# A lower bound from sets of anticommuting Pauli strings: 4 electrons in 4 orbitals of cyclopropenone

Cyclopropenone (C₃H₂O, SMILES O=C1C=C1, with its heavy atoms numbered from the left). Bond lengths in Å: C2–C3, C2–C4 1.43; C3–C4 1.35; C4–H6 1.07. We keep 4 electrons in 4 localized RHF/6-31G orbitals, and freeze the other 24. Filled in the mean field: 1 = σ(C4–H6), 2 = π(C2–C3–C4). Empty: 3 = π*(C3–C4), 4 = σ*(C4–H6). Only the repulsion integrals that round to at least 30 millihartree in size are kept, and the mean field of the others is included in h.

H = Σ h_pq E_pq + ½ Σ (pq|rs) (E_pq E_rs − δ_qr E_ps), where E_pq = a†_p↑ a_q↑ + a†_p↓ a_q↓. It is defined by these rounded integrals, in units of 10 millihartree, with h_pq = h_qp and (pq|rs) = (qp|rs) = (rs|pq). Any others are zero.
h11 = −218, h22 = −164, h33 = −136, h44 = −120, h14 = −14, h23 = 24
(11|11) = 70, (11|22) = 35, (11|33) = 40, (11|44) = 65, (22|22) = 43, (22|33) = 45, (22|44) = 34, (33|33) = 50, (33|44) = 39, (44|44) = 67
(13|13) = 3, (14|14) = 16, (23|23) = 12
(11|23) = −12, (22|14) = 7, (33|14) = 9, (44|23) = −11
(14|23) = −4

Proved bounds are rounded outwards, and the gaps between them come from the printed numbers. Means, estimates and other approximate numbers below are rounded one at a time, so a list of them can miss its exact total in the last digit, and one that shows as zero may just be small. The bounds and gains that are used to compare choices come from unrounded coefficients, so a proof with rounded ones can differ from them. Choices that are combined are tuned again together, so their gains do not simply add.

The aim is to bound the lowest energy E with two up and two down electrons from below, mainly by using which terms of H anticommute.

## Pauli strings

Give each spin orbital a qubit, and write a string as its 4 up qubits, a dot and its 4 down qubits. The Jordan–Wigner mapping turns an occupation into (1 − Z)/2, and a hop a†_p a_q + a†_q a_p into (XZ…ZX + YZ…ZY)/2, running from p to q. With fixed numbers of up and down electrons, exchanging X and Y in a half that has an even number of each, as all of ours do, leaves a string's mean unchanged, and so does exchanging the two halves, in a ground state that is even or odd under reversing all spins. So we may add up the coefficients of such equivalent strings, and later use whichever of them is convenient. Then E is the mean, in that ground state, of
−338 + 52.5 ZIII·IIII + 34.5 IZII·IIII − 5.5 IIZI·IIII − 43.5 IIIZ·IIII + 17.5 ZZII·IIII + 18.5 ZIZI·IIII + 24.5 ZIIZ·IIII + 17.5 ZIII·ZIII + 17.5 ZIII·IZII + 20 ZIII·IIZI + 32.5 ZIII·IIIZ + 16.5 IZZI·IIII + 17 IZIZ·IIII + 10.75 IZII·IZII + 22.5 IZII·IIZI + 17 IZII·IIIZ + 19.5 IIZZ·IIII + 12.5 IIZI·IIZI + 19.5 IIZI·IIIZ + 16.75 IIIZ·IIIZ − 9 XZIX·IIII − 7 XIZX·IIII + 4 XZZX·IIII − 7 XZZX·IZII − 9 XZZX·IIZI + 2 IXXI·IIII + 12 ZXXI·IIII + 11 IXXZ·IIII + 12 IXXI·ZIII + 11 IXXI·IIIZ + 4 XXXX·IIII + 4 XYYX·IIII + 3 XZXI·XZXI + 16 XZZX·XZZX − 8 XZZX·IXXI + 12 IXXI·IXXI

Each string P has P² = 1, so 1 ± P = (1 ± P)²/2 is a square. Bounding every string by itself gives E ≥ −338 − 567 = −905.

## A trial state

H is small enough to diagonalize numerically, so we use the ground state and its energy to choose a short trial state, allowing up to nine configurations and 36 determinants in all. For an upper bound, mix these configurations, where |2200⟩ means a†_1↑ a†_1↓ a†_2↑ a†_2↓ acting on the vacuum, and so on:
φ1 = |2200⟩
φ2 = |2020⟩
φ3 = |0202⟩
φ4 = |↑↑↓↓⟩ − |↑↓↑↓⟩ − |↓↑↓↑⟩ + |↓↓↑↑⟩
The determinant |2200⟩ has the energy −2·218 − 2·164 + 70 + 43 + 4·35 = −511. By the Slater–Condon rules, the lower triangle of ⟨φi|H + 511|φj⟩ is
φ1: 0
φ2: 12, 77
φ3: 16, 0, 189
φ4: −16, −16, −16, 630
Take ψ = 50 φ1 − 7 φ2 − 4 φ3 + φ4. Then ⟨ψ|H + 511|ψ⟩ = −8621 and ⟨ψ|ψ⟩ = 2569, so E ≤ −511 − 8621/2569 ≤ −514.35.

## Using the numbers of electrons

A term c P wastes |c| + c ⟨P⟩, which we work out, like the later slacks and sums of squares, from unrounded means. In ψ, the strings with only Z waste about 265.8, because they can't all take their best signs at once, and the others waste 124.8. But the numbers of electrons are fixed, so
M↑ = ZIII·IIII + IZII·IIII + IIZI·IIII + IIIZ·IIII
is zero. So we can add ½ (M B + B M) for any B, which is the product M B without the pairs of strings that anticommute. Each string in B adds its coefficient to all its products with a single Z, so it can reduce several of them at once. We can also subtract a product (1 ± P)(1 ± P′) of commuting strings, which is a square, and wastes little if one factor nearly vanishes in ψ. We let B have a constant, each single Z and each hop with a nonzero (pq|rr), and allow every product in which P and P′ are single Z, or are ZZ that share a Z. We expect good multiples to cancel the strings whose signs are wrong for ψ, and to leave large ones with the right sign, as the next step will need those. To find the multiples, we don't use ψ, but look ahead, and tune them for a high bound together with sets of anticommuting strings of any size, with a small penalty on the products. We keep those multiples throughout, though others may suit single strings or pairs better. With multiples that were tuned numerically, together with anticommuting sets, adding
M↑ (−5.5 − 10.75 ZIII·IIII − 6.75 IZII·IIII − 7.75 IIZI·IIII − 11.75 IIIZ·IIII − 15.75 IIII·ZIII − 10 IIII·IZII − 12.5 IIII·IIZI − 16.75 IIII·IIIZ + 7 XZZX·IIII − 11 IXXI·IIII)
and subtracting
1.75(1 + ZIII·IIII)(1 + IIII·ZIII) + 8.25(1 + ZIII·IIII)(1 − IIII·IIZI) + 1.5(1 + IZII·IIII)(1 − IIIZ·IIII) + 0.75(1 + IZII·IIII)(1 + IIII·IZII) + 9.75(1 + IZII·IIII)(1 − IIII·IIIZ)
leaves the constant −397 and these strings.

| string | coefficient | mean in ψ |
| --- | --- | --- |
| ZIII·IIII | 35.25 | −0.99 |
| IZII·IIII | 16.25 | −0.96 |
| IIZI·IIII | −2.75 | 0.96 |
| IIIZ·IIII | −37.75 | 0.99 |
| ZIIZ·IIII | 2 | −1.00 |
| ZIII·IZII | −8.25 | 0.95 |
| IZZI·IIII | 2 | −1.00 |
| IIZI·IIIZ | −9.75 | 0.95 |
| XZIX·IIII | −2 | 0.00 |
| XZZX·IIII | 4 | 0.00 |
| XZZX·IZII | −7 | 0.00 |
| XZZX·IIZI | −9 | 0.00 |
| IXXI·IIII | 2 | 0.00 |
| ZXXI·IIII | 1 | 0.00 |
| IXXI·ZIII | 12 | 0.00 |
| IXXI·IIIZ | 11 | 0.00 |
| XXXX·IIII | 4 | −0.03 |
| XYYX·IIII | 4 | −0.03 |
| XZXI·XZXI | 3 | 0.00 |
| XZZX·XZZX | 16 | −0.15 |
| XZZX·IXXI | −8 | 0.03 |
| IXXI·IXXI | 12 | −0.27 |

The products waste about 0.1. Now the strings with only Z waste about 2.7 and the others 88.8, and bounding each by itself gives E ≥ −397 − 209 = −606.

## Pairs of anticommuting strings

Two strings anticommute when the number of places at which they have different letters, neither of them I, is odd. If all the strings in A = Σ c P anticommute with each other, their cross terms cancel and A² = Σ c². So for any r ≥ √(Σ c²), r + A ≥ (r + A)²/2r ≥ 0, and the whole set costs r in place of Σ |c|. We take r to be that root, rounded up. A small term x that joins a large term z then adds only about x²/2z. So we expect a string whose mean is small to do best with a partner that is large and already has the right sign. A large string can be divided among several sets, and it is best divided in proportion to the sizes of its partners.

Searching numerically through the 108 inequivalent pairs for the best bound, and then dropping any that add little, gives these.

| set | r | slack in ψ |
| --- | --- | --- |
| −2.7 IIIZ·IIII − 2 XZIX·IIII | 3.37 | 0.71 |
| 5.4 ZIII·IIII + 4 XZZX·IIII | 6.73 | 1.41 |
| 9.5 ZIII·IIII − 7 XZZX·IZII | 11.81 | 2.44 |
| 9.55 ZIII·IIII − 7.1 XZZX·IIZI | 11.91 | 2.49 |
| −2.6 IIIZ·IIII − 1.9 XZZX·IIZI | 3.23 | 0.67 |
| 12.05 IZII·IIII + 12 IXXI·ZIII | 17.01 | 5.44 |
| 1.2 IZII·IIII + 1.2 IXXI·IIIZ | 1.7 | 0.55 |
| −9.75 IIZI·IIIZ + 9.8 IXXI·IIIZ | 13.83 | 4.59 |
| −2 ZIII·IZII + 2 IIII·IXXI | 2.83 | 0.93 |
| 5.4 ZIII·IIII + 4 XXXX·IIII | 6.73 | 1.28 |
| 5.4 ZIII·IIII + 4 XYYX·IIII | 6.73 | 1.28 |
| 2 IZZI·IIII + 3 XZXI·XZXI | 3.61 | 1.61 |
| −21.65 IIIZ·IIII + 16 XZZX·XZZX | 26.93 | 3.12 |
| −10.8 IIIZ·IIII − 8 XZZX·IXXI | 13.45 | 2.56 |
| 3 IZII·IIII + 3 IXXI·IXXI | 4.25 | 0.56 |
| −6.25 ZIII·IZII + 6.2 IXXI·IXXI | 8.81 | 1.21 |
| −2.75 IIZI·IIII + 2.8 IXXI·IYYI | 3.93 | 0.53 |

That leaves, outside any set,
2 ZIIZ·IIII + ZXXI·IIII
whose sizes add up to 3, with a slack of about 1.00 in ψ.
Hence E ≥ −397 − 3.37 − 6.73 − 11.81 − 11.91 − 3.23 − 17.01 − 1.7 − 13.83 − 2.83 − 6.73 − 6.73 − 3.61 − 26.93 − 13.45 − 4.25 − 8.81 − 3.93 − 3 = −546.86.

## Larger sets

The same square shows that the means of anticommuting strings obey the uncertainty relation Σ ⟨P⟩² ≤ 1. The bound above, with its best shares, would be reached if each string had the mean −c/r of its set, or ±1 outside any set. A larger set can help only if those means break the relation. Repeat the numerical search, with sets of any size. Its result includes ten larger sets. The table has the three with the largest r, and for comparison four random sets, cut to their three largest strings. The last column is what each would add alone to the pairs' bound (computed, not proved).

| source | strings | means that reach the bound | their sum of squares | the same sum in ψ | gain |
| --- | --- | --- | --- | --- | --- |
| the search | ZIII·IIII, XZZX·IIZI, YZYI·XZXI, XZZX·IXXI | −0.80, 0.59, −0.83, 0.59 | 2.05 | 0.97 | 3.4 |
| the search | IZII·IIII, IXXI·ZIII, IXXI·XZZX | −0.71, −0.71, 0.59 | 1.35 | 0.92 | 2.8 |
| the search | IIZI·IIIZ, IXXI·IIIZ, XZXI·XZXI, XZZX·YZZY | 0.71, −0.71, −0.83, −0.59 | 2.05 | 0.92 | 3.8 |
| random | ZIII·IZII, XZZX·IIZI, IXXI·IXXI | 0.71, 0.59, −0.71 | 1.35 | 0.97 | 1.8 |
| random | ZIII·IZII, IIIZ·IXXI, XXXX·IIII | 0.71, −0.71, −0.59 | 1.35 | 0.90 | 0.9 |
| random | IIZI·IIIZ, IXXI·IIIZ, IIII·XZZX | 0.71, −0.71, −0.59 | 1.35 | 0.90 | 1.8 |
| random | IIZI·IIIZ, IZII·XZZX, XYYX·IIII | 0.71, 0.59, −0.59 | 1.21 | 0.90 | 0.3 |

In full, that search gives these sets.

| set | r | slack in ψ |
| --- | --- | --- |
| −5 IIIZ·IIII + 2.2 XZZX·IIII | 5.47 | 0.54 |
| −9.3 IIIZ·IIII − 1.2 XZIX·IIII + 4 XYYX·IIII | 10.2 | 0.91 |
| 3.9 ZIII·IIII + 1.8 XZZX·IIII + 0.2 XZXI·XZXI | 4.3 | 0.45 |
| −1.5 ZIII·IZII − XZZX·IZII + 2 IIII·IXXI + 0.1 XZXI·XZXI | 2.7 | 1.28 |
| −3.75 ZIII·IZII − 0.8 XZIX·IIII + 3.6 IIIZ·IXXI + 4 XXXX·IIII + 0.3 YZYI·XZXI | 6.62 | 2.94 |
| −23.45 IIIZ·IIII + 10.5 XZZX·XZZX | 25.7 | 0.96 |
| −9.75 IIZI·IIIZ + 7.4 IXXI·IIIZ + 0.6 XZXI·XZXI + 5.5 XZZX·YZZY | 13.44 | 3.35 |
| 21.75 ZIII·IIII − 9 XZZX·IIZI + YZYI·XZXI − 3.8 XZZX·IXXI | 23.87 | 2.31 |
| 9.6 ZIII·IIII − 4 XZZX·IZII + 0.4 XZXI·XZXI − 1.6 XZZX·IYYI | 10.53 | 1.02 |
| 11.45 IZII·IIII + 12 IXXI·ZIII − 2.6 IXXI·XZZX | 16.79 | 5.72 |
| 4.8 IZII·IIII + 5.2 IXXI·IXXI | 7.08 | 1.06 |
| −2.75 IIZI·IIII + 0.2 XZXI·XZXI + 3 IXXI·IYYI | 4.08 | 0.63 |
| −3 ZIII·IZII − 2 XZZX·IZII + 0.2 XZXI·XZXI + 3.8 IXXI·IYYI | 5.25 | 1.38 |

That leaves, outside any set,
2 ZIIZ·IIII + 2 IZZI·IIII + ZXXI·IIII
whose sizes add up to 5, with a slack of about 1.00 in ψ.
Hence E ≥ −397 − 5.47 − 10.2 − 4.3 − 2.7 − 6.62 − 25.7 − 13.44 − 23.87 − 10.53 − 16.79 − 7.08 − 4.08 − 5.25 − 5 = −538.03.

## Result

So −538.03 ≤ E ≤ −514.35 is proved for this Hamiltonian. The window is 23.68 wide (about 237 millihartree). Diagonalizing in floating point gives E ≈ −514.46, which isn't part of the proof.

# The same method for 4 electrons in 4 orbitals of cyclopropenone with its C4–H6 bond stretched to 1.70 Å

Cyclopropenone (C₃H₂O, SMILES O=C1C=C1, with its heavy atoms numbered from the left), with its C4–H6 bond stretched from 1.07 to 1.70 Å. Bond lengths in Å: C2–C3, C2–C4 1.43; C3–C4 1.35. We keep 4 electrons in 4 localized RHF/6-31G orbitals, and freeze the other 24. Filled in the mean field: 1 = σ(C4–H6), 2 = π(C2–C3–C4). Empty: 3 = π*(C3–C4), 4 = σ*(C4–H6). Only the repulsion integrals that round to at least 30 millihartree in size are kept, and the mean field of the others is included in h.

H = Σ h_pq E_pq + ½ Σ (pq|rs) (E_pq E_rs − δ_qr E_ps), where E_pq = a†_p↑ a_q↑ + a†_p↓ a_q↓. It is defined by these rounded integrals, in units of 10 millihartree, with h_pq = h_qp and (pq|rs) = (qp|rs) = (rs|pq). Any others are zero.
h11 = −174, h22 = −156, h33 = −129, h44 = −131, h14 = −20, h23 = 20
(11|11) = 53, (11|22) = 31, (11|33) = 36, (11|44) = 52, (22|22) = 43, (22|33) = 44, (22|44) = 30, (33|33) = 50, (33|44) = 35, (44|44) = 55
(13|13) = 3, (14|14) = 16, (23|23) = 12
(11|14) = 4, (11|23) = −10, (22|14) = 8, (33|14) = 11, (44|23) = −9
(14|23) = −4

The aim is to bound the lowest energy E with two up and two down electrons from below, mainly by using which terms of H anticommute.

## Pauli strings

Give each spin orbital a qubit, and write a string as its 4 up qubits, a dot and its 4 down qubits. With fixed numbers of up and down electrons, exchanging X and Y in a half that has an even number of each, as all of ours do, leaves a string's mean unchanged, and so does exchanging the two halves, in a ground state that is even or odd under reversing all spins. So we may add up the coefficients of such equivalent strings, and later use whichever of them is convenient. Then E is the mean, in that ground state, of
−327.25 + 38 ZIII·IIII + 35.5 IZII·IIII − 3.5 IIZI·IIII − 5.5 IIIZ·IIII + 15.5 ZZII·IIII + 16.5 ZIZI·IIII + 18 ZIIZ·IIII + 13.25 ZIII·ZIII + 15.5 ZIII·IZII + 18 ZIII·IIZI + 26 ZIII·IIIZ + 16 IZZI·IIII + 15 IZIZ·IIII + 10.75 IZII·IZII + 22 IZII·IIZI + 15 IZII·IIIZ + 17.5 IIZZ·IIII + 12.5 IIZI·IIZI + 17.5 IIZI·IIIZ + 13.75 IIIZ·IIIZ − 11 XZIX·IIII − 8 XIZX·IIII + 2 XZZX·IIII − 4 XZZX·ZIII − 8 XZZX·IZII − 11 XZZX·IIZI + 2 IXXI·IIII + 10 ZXXI·IIII + 9 IXXZ·IIII + 10 IXXI·ZIII + 9 IXXI·IIIZ + 4 XXXX·IIII + 4 XYYX·IIII + 3 XZXI·XZXI + 16 XZZX·XZZX − 8 XZZX·IXXI + 12 IXXI·IXXI

Bounding every string by itself gives E ≥ −327.25 − 476.25 = −803.5.

## A trial state

H is small enough to diagonalize numerically, so we use the ground state and its energy to choose a short trial state, allowing up to nine configurations and 36 determinants in all. For an upper bound, mix these configurations, where |2200⟩ means a†_1↑ a†_1↓ a†_2↑ a†_2↓ acting on the vacuum, and so on:
φ1 = |2200⟩
φ2 = |0202⟩
φ3 = |2020⟩
φ4 = |↑↑↓↓⟩ − |↑↓↑↓⟩ − |↓↑↓↑⟩ + |↓↓↑↑⟩
φ5 = |0022⟩
The determinant |2200⟩ has the energy −2·174 − 2·156 + 53 + 43 + 4·31 = −440. By the Slater–Condon rules, the lower triangle of ⟨φi|H + 440|φj⟩ is
φ1: 0
φ2: 16, 84
φ3: 12, 0, 75
φ4: −16, −16, −16, 418
φ5: 0, 12, 16, −16, 165
Take ψ = 50 φ1 − 9 φ2 − 8 φ3 + φ4 + φ5. Then ⟨ψ|H + 440|ψ⟩ = −13373 and ⟨ψ|ψ⟩ = 2650, so E ≤ −440 − 13373/2650 ≤ −445.04.

## Using the numbers of electrons

A term c P wastes |c| + c ⟨P⟩, which we work out, like the later slacks and sums of squares, from unrounded means. In ψ, the strings with only Z waste about 237.1, because they can't all take their best signs at once, and the others waste 121.4. But the numbers of electrons are fixed, so
M↑ = ZIII·IIII + IZII·IIII + IIZI·IIII + IIIZ·IIII
is zero. So we can add ½ (M B + B M) for any B, which is the product M B without the pairs of strings that anticommute. With multiples that were tuned numerically, together with anticommuting sets, adding
M↑ (−23.25 − 8.25 ZIII·IIII − 7.25 IZII·IIII − 8.25 IIZI·IIII − 9.25 IIIZ·IIII − 11.75 IIII·ZIII − 9.5 IIII·IZII − 12 IIII·IIZI − 13.75 IIII·IIIZ + 8 XZZX·IIII − 9 IXXI·IIII + 4.75 IIII·XZZX)
and subtracting
(1 + ZIII·IIII)(1 + IIII·ZIII) + 5.75(1 + ZIII·IIII)(1 − IIII·IIZI) + 1.5(1 + IZII·IIII)(1 − IIIZ·IIII) + 1.25(1 + IZII·IIII)(1 + IIII·IZII) + 8.25(1 + IZII·IIII)(1 − IIII·IIIZ) + 0.5(1 + ZIIZ·IIII)(1 + ZIII·ZIII) + 0.5(1 + IZZI·IIII)(1 + IZII·IIZI)
leaves the constant −379 and these strings.

| string | coefficient | mean in ψ |
| --- | --- | --- |
| ZIII·IIII | 7 | −0.94 |
| IIZI·IIII | −21 | 0.95 |
| IIIZ·IIII | −19 | 0.94 |
| ZIII·IZII | −5.75 | 0.89 |
| IIZI·IIIZ | −8.25 | 0.89 |
| XZIX·IIII | −3 | 0.00 |
| XZZX·IIII | 2 | 0.00 |
| XZZX·ZIII | 0.75 | 0.00 |
| XZZX·IZII | −3.25 | 0.00 |
| XZZX·IIZI | −6.25 | 0.00 |
| XZZX·IIIZ | 4.75 | 0.00 |
| IXXI·IIII | 2 | 0.00 |
| ZXXI·IIII | 1 | 0.00 |
| IXXI·ZIII | 10 | 0.00 |
| IXXI·IIIZ | 9 | 0.00 |
| XXXX·IIII | 4 | −0.03 |
| XYYX·IIII | 4 | −0.03 |
| XZXI·XZXI | 3 | 0.00 |
| XZZX·XZZX | 16 | −0.34 |
| XZZX·IXXI | −8 | 0.03 |
| IXXI·IXXI | 12 | −0.31 |

The products waste about 0.3. Now the strings with only Z waste about 4.3 and the others 79.4, and bounding each by itself gives E ≥ −379 − 150 = −529.

## Pairs of anticommuting strings

Searching numerically through the 130 inequivalent pairs for the best bound, and then dropping any that add little, gives these.

| set | r | slack in ψ |
| --- | --- | --- |
| 7 ZIII·IIII − 4.85 XZZX·IIZI | 8.52 | 1.96 |
| −10.4 IIZI·IIII + 10 IXXI·ZIII | 14.43 | 4.56 |
| −6.4 IIZI·IIII + 6.1 IXXI·IIIZ | 8.85 | 2.77 |
| −3 XZIX·IIII + 2.85 IIIZ·XZZX | 4.14 | 4.14 |
| 2 XZZX·IIII + 1.9 IIIZ·XZZX | 2.76 | 2.76 |
| −1.4 XZZX·IIZI + 2 IIII·IXXI | 2.45 | 2.45 |
| −4.2 IIZI·IIII + 4 XXXX·IIII | 5.8 | 1.71 |
| 2.9 IXXI·IIIZ + 3 XZXI·XZXI | 4.18 | 4.18 |
| −11.7 IIIZ·IIII + 12.7 XZZX·XZZX | 17.27 | 1.94 |
| −2.95 ZIII·IZII + 3.3 XZZX·YZZY | 4.43 | 0.67 |
| −7.3 IIIZ·IIII − 8 XZZX·IXXI | 10.84 | 3.80 |
| −2.8 ZIII·IZII + 3 IXXI·IXXI | 4.11 | 0.70 |
| −8.25 IIZI·IIIZ + 9 IXXI·IXXI | 12.21 | 2.11 |
| −3.25 XZZX·IZII + 4 IIII·XYYX | 5.16 | 5.06 |

That leaves, outside any set,
0.75 XZZX·ZIII + ZXXI·IIII
whose sizes add up to 1.75, with a slack of about 1.75 in ψ.
Hence E ≥ −379 − 8.52 − 14.43 − 8.85 − 4.14 − 2.76 − 2.45 − 5.8 − 4.18 − 17.27 − 4.43 − 10.84 − 4.11 − 12.21 − 5.16 − 1.75 = −485.9.

## Larger sets

Repeat the numerical search, with sets of any size. Its result includes twelve larger sets. The table has the three with the largest r, and for comparison four random sets, cut to their three largest strings. The last column is what each would add alone to the pairs' bound (computed, not proved).

| source | strings | means that reach the bound | their sum of squares | the same sum in ψ | gain |
| --- | --- | --- | --- | --- | --- |
| the search | IIZI·IIII, IXXI·ZIII, YZYI·XZXI, IXXI·XZZX | 0.72, −0.69, −0.72, 0.74 | 2.06 | 0.90 | 5.3 |
| the search | IIZI·IIIZ, IXXI·IIIZ, IIIZ·XZZX, XZXI·XZXI, XZZX·YZZY | 0.68, −0.69, −0.69, −0.72, −0.74 | 2.47 | 0.91 | 5.3 |
| the search | IIZI·IIII, XZXI·XZXI, IXXI·IYYI | 0.72, −0.72, −0.74 | 1.59 | 1.00 | 1.1 |
| random | ZIII·IZII, XZZX·IIZI, IXXI·IXXI | 0.68, 0.57, −0.74 | 1.33 | 0.88 | 0.7 |
| random | ZIII·IZII, XZXI·YZYI, XZZX·XZZX | 0.68, −0.72, −0.74 | 1.52 | 0.91 | 1.4 |
| random | IIZI·IIIZ, YZYI·XZXI, XZZX·XZZX | 0.68, −0.72, −0.74 | 1.52 | 0.91 | 1.4 |
| random | XZZX·IZII, XZXI·XZXI, XZZX·IYYI | 0.63, −0.72, 0.74 | 1.46 | 0.00 | 0.6 |

In full, that search gives these sets.

| set | r | slack in ψ |
| --- | --- | --- |
| −4.3 IIIZ·IIII − 1.2 XZIX·IIII + 2.8 XXXX·IIII | 5.27 | 1.17 |
| −6.1 IIIZ·IIII − 1.8 XZIX·IIII + 4 XYYX·IIII | 7.52 | 1.70 |
| −1.4 ZIII·IZII + 2 XZZX·IIII + 1.4 IIIZ·IXXI + 0.1 XZXI·XZXI | 2.82 | 1.58 |
| −1.4 ZIII·IZII − 1.4 XZZX·IIZI + 2 IIII·IXXI + 0.1 YZYI·XZXI | 2.82 | 1.58 |
| −1.6 IIZI·IIII + ZXXI·IIII + 1.2 XXXX·IIII + 0.1 YZYI·XZXI | 2.24 | 0.69 |
| 7 ZIII·IIII + 1.8 XZZX·IIIZ + 0.4 XZXI·XZXI + 6.2 XZZX·YZZY | 9.54 | 0.85 |
| −8.25 IIZI·IIIZ + 7.6 IXXI·IIIZ + 2.95 IIIZ·XZZX + 0.7 XZXI·XZXI + 9.8 XZZX·YZZY | 15.21 | 4.50 |
| −5.3 IIIZ·IIII − 3.25 XZZX·IZII − 2 XZZX·IXXI | 6.54 | 1.52 |
| −3.3 IIIZ·IIII − 2 XZZX·IIZI − 1.2 XZZX·IXXI | 4.05 | 0.93 |
| −11.2 IIZI·IIII + 10 IXXI·ZIII + 0.8 YZYI·XZXI − 4.8 IXXI·XZZX | 15.79 | 5.03 |
| −2.95 ZIII·IZII − 2.85 XZZX·IIZI + 0.3 YZYI·XZXI + 3.9 IXXI·IXXI | 5.67 | 1.85 |
| −8.2 IIZI·IIII + 0.5 XZXI·XZXI + 8.1 IXXI·IYYI | 11.54 | 1.27 |

That leaves, outside any set,
0.75 XZZX·ZIII
whose sizes add up to 0.75, with a slack of about 0.75 in ψ.
Hence E ≥ −379 − 5.27 − 7.52 − 2.82 − 2.82 − 2.24 − 9.54 − 15.21 − 6.54 − 4.05 − 15.79 − 5.67 − 11.54 − 0.75 = −468.76.

## Result

So −468.76 ≤ E ≤ −445.04 is proved for this Hamiltonian. The window is 23.72 wide (about 237 millihartree). Diagonalizing in floating point gives E ≈ −445.18, which isn't part of the proof.